Building the Kantorovich potential of three electrons on 12 sites of a square lattice

A finite lattice model has three electrons, at most one per site. The sites are A (2,0), B (0,1), C (1,1), D (2,1), E (3,1), F (0,2), G (1,2), H (2,2), J (0,3), K (1,3), L (2,3), M (3,3):

      A
  B C D E
  F G H
  J K L M

The gate-screened pair energy 120(1/r − 1/√(r² + 9)) is rounded to w = 82, 49, 27, 22, 13, 12, 10, 8 at squared distances r² = 1, 2, 4, 5, 8, 9, 10, 13. The mean occupations are ρ = A 0.1, B 0.2, C 0.4, D 0.3, E 0.1, F 0.2, G 0.5, H 0.5, J 0.1, K 0.3, L 0.2, M 0.1. A plan is a mixture of configurations (lists of occupied sites) with these means, and V is the least mean repulsion of any plan. No quantum state with these occupations has less.

The pair energies are
   B  C  D  E  F  G  H  J  K  L  M
A 22 49 82 49 13 22 27  8 10 12 10
B    82 27 12 82 49 22 27 22 13  8
C       82 27 49 82 49 22 27 22 13
D          82 22 49 82 13 22 27 22
E             10 22 49  8 13 22 27
F                82 27 82 49 22 10
G                   82 49 82 49 22
H                      22 49 82 49
J                         82 27 12
K                            82 27
L                               82

Given any potential u on the sites, call a configuration's repulsion minus its sum of u its net energy. If c is the lowest of the 220 net energies, averaging gives V ≥ c + Σ u_i ρ_i. Start from the Fermi–Amaldi potential, 2/3 of Σ_{j≠i} w_ij ρ_j, rounded: u = A 59, B 73, C 93, D 93, E 61, F 85, G 107, H 94, J 69, K 84, L 86, M 54. The lowest is DFL, with c = 71 − 93 − 85 − 86 = −193, so V ≥ −193 + 263.9 = 70.9.

If every lowest configuration has at most k electrons in a set S, but ρ(S) > k, raising u on S by δ gains δ(ρ(S) − k), until a fuller configuration ties. Each step scans many sets for an S with a large gain. It lists the configurations that are lowest, then one that ties with them soonest and its present net energy.
1. S = GH has ρ = 1 but gets none from DFL. AFH has 1 there, at 67 − 59 − 85 − 94 = −171, so δ = 22. Now u = (59, 73, 93, 93, 61, 85, 129, 116, 69, 84, 86, 54), c = −193, V ≥ 92.9.
2. S = CFGK has ρ = 1.4 but gets 1 from AFH, DFL. CEK has 2 there, at 67 − 93 − 61 − 84 = −171, so δ = 22. Now u = (59, 73, 115, 93, 61, 107, 151, 116, 69, 106, 86, 54), c = −215, V ≥ 101.7.
3. S = BDGH has ρ = 1.5 but gets at most 1 from AFH, CEK, CFL, DFL. DGL has 2 there, at 125 − 93 − 151 − 86 = −205, so δ = 10. Now u = (59, 83, 115, 103, 61, 107, 161, 126, 69, 106, 86, 54), c = −225, V ≥ 106.7.
4. S = BCGJK has ρ = 1.5 but gets at most 1 from AFH, DFL, DGL, DGM. BDG has 2 there, at 125 − 83 − 103 − 161 = −222, so δ = 3. Now u = (59, 86, 118, 103, 61, 107, 164, 126, 72, 109, 86, 54), c = −228, V ≥ 108.2.
5. S = ABCFJLM has ρ = 1.3 but gets 1 from BDG, BEG, BHK, CHK, DGJ, DGL, DGM. AGL has 2 there, at 83 − 59 − 164 − 86 = −226, so δ = 2. Now u = (61, 88, 120, 103, 61, 109, 164, 126, 74, 109, 88, 56), c = −230, V ≥ 108.8.

The lowest configurations can now be mixed into ρ, and such a plan attains the bound:
probability | configuration | repulsion | sum of u
0.2 | CFH | 49 + 49 + 27 = 125 | 355
0.2 | CHK | 49 + 27 + 49 = 125 | 355
0.1 | AGL | 22 + 12 + 49 = 83 | 313
0.1 | BEG | 12 + 49 + 22 = 83 | 313
0.1 | BHK | 22 + 22 + 49 = 93 | 323
0.1 | DGJ | 49 + 13 + 49 = 111 | 341
0.1 | DGL | 49 + 27 + 49 = 125 | 355
0.1 | DGM | 49 + 22 + 22 = 93 | 323
Hence V = 0.2·125 + 0.2·125 + 0.1·83 + 0.1·83 + 0.1·93 + 0.1·111 + 0.1·125 + 0.1·93 = 108.8, which is 89.17 below the mean field, Σ_{i<j} w_ij ρ_i ρ_j = 197.97. Relative to that 89.17, the gap was 43% initially, 18% after step 1, 2.4% after step 3 and 0.67% after step 4.